Quenched free energy of a disordered Ising spin-glass chain in a field

Ising spins ± sit on an infinite chain. A step adds a spin, with weight x if it equals the last one or y if not, times u if it is +. Steps are independently of type A with (x, y) = (3, 1) or B with (x, y) = (1, 3), with probabilities 2/3 and 1/3, and u = 2 throughout. Bound γ = lim ⟨ln Z⟩/N = −βf per step.

Bounds are rounded outwards (lower ones down, upper ones up), as are the least and greatest ratios below. Gaps come from the printed numbers.

The state is the last spin, + or −. From the old state (row) to the new (column), the transfer matrices are A = [6 1; 2 3] and B = [2 3; 6 1].

By Jensen, averaging Z itself bounds γ from above: (2/3)A + (1/3)B = [14 5; 10 7]/3 has the characteristic polynomial 3λ² − 21λ + 16 and top eigenvalue (21 + √249)/6 ≈ 6.1300, so γ ≤ 1.8132. Multiplying each type's matrix by some c > 0 only adds ⟨ln c⟩ to γ, but can improve this annealed bound (Morita). Annealing shifts the types' frequencies to 0.700 and 0.300, and c = (6, 7) counters that. It gives [86 33; 66 43]/3, with eigenvalue (129 + √10561)/6 ≈ 38.6278, and subtracting (2/3) ln 6 + (1/3) ln 7 leaves γ ≤ 1.8109. Such weights on runs of 2, 3 and 4 steps give 1.810409, 1.810333 and 1.8103177. From below, ln Z is convex in the entries' logarithms, so each entry may be replaced by its geometric mean: [4.1602 1.4422; 2.8845 2.0801] has eigenvalue 5.4096, and γ ≥ 1.6881.

End the product of matrices with the column e = (1, 1), which doesn't change γ. A step M after the k steps W multiplies Z by a weighted mean of the ratios of WMe's components to We's, whatever came earlier. So the mean logarithms of the least and greatest ratio bound γ.
k = 0: Ae = (7, 5): 5 to 7; Be = (5, 7): 5 to 7. So ln 5 ≤ γ ≤ ln 7, or 1.609 ≤ γ ≤ 1.946.
k = 1: AAe = (47, 29): 29/5 to 47/7; ABe = (37, 31): 37/7 to 31/5; BAe = (29, 47): 29/5 to 47/7; BBe = (31, 37): 37/7 to 31/5. So (2/3) ln(29/5) + (1/3) ln(37/7) ≤ γ ≤ (2/3) ln(47/7) + (1/3) ln(31/5), or 1.726 ≤ γ ≤ 1.878.
k = 2: AAAe = (311, 181): 181/29 to 311/47; AABe = (253, 167): 253/47 to 167/29; ABAe = (221, 199): 221/37 to 199/31; ABBe = (223, 173): 173/31 to 223/37; BAAe = (181, 311): 181/29 to 311/47; BABe = (167, 253): 253/47 to 167/29; BBAe = (199, 221): 221/37 to 199/31; BBBe = (173, 223): 173/31 to 223/37. So 1.776 ≤ γ ≤ 1.842.
k = 3: AAAAe = (2047, 1165): 6.436 to 6.582; AAABe = (1685, 1007): 5.418 to 5.564; AABAe = (1525, 1039): 6.027 to 6.222; AABBe = (1511, 965): 965/167 to 5.973; ABAAe = (1397, 1295): 6.321 to 6.508; ABABe = (1255, 1093): 5.492 to 5.679; ABBAe = (1415, 1061): 6.132 to 6.346; ABBBe = (1261, 1015): 5.654 to 5.868; BAAAe = (1165, 2047): 6.436 to 6.582; BAABe = (1007, 1685): 5.418 to 5.564; BABAe = (1039, 1525): 6.027 to 6.222; BABBe = (965, 1511): 965/167 to 5.973; BBAAe = (1295, 1397): 6.321 to 6.508; BBABe = (1093, 1255): 5.492 to 5.679; BBBAe = (1061, 1415): 6.132 to 6.346; BBBBe = (1015, 1261): 5.654 to 5.868. The unrounded ratios give 1.795 ≤ γ ≤ 1.825.

Gaps are relative to the plain annealed bound's excess over the last row's midpoint, 0.0029.
k | sequences | γ ≥ | γ ≤ | gap | time
3 | 16 | 1.795 | 1.825 | 1034% | <0.01 s
4 | 32 | 1.804 | 1.817 | 448% | <0.01 s
5 | 64 | 1.8076 | 1.8130 | 186% | <0.01 s
6 | 128 | 1.8091 | 1.8115 | 83% | <0.01 s
7 | 256 | 1.80981 | 1.81082 | 35% | <0.01 s
8 | 512 | 1.81009 | 1.81053 | 15% | <0.01 s
10 | 2,048 | 1.810274 | 1.810355 | 2.8% | <0.01 s
12 | 8,192 | 1.810306 | 1.810322 | 0.55% | 0.03 s
14 | 32,768 | 1.8103128 | 1.8103157 | 0.10% | 0.2 s
16 | 131,072 | 1.81031399 | 1.81031452 | 0.018% | 0.7 s

The periodic chain ABA = [146 75; 150 49] grows at 1.7889 per step, below γ. Long pure stretches, with eigenvalues (9 + √17)/2 and (3 + √73)/2, give 1.8385, above γ.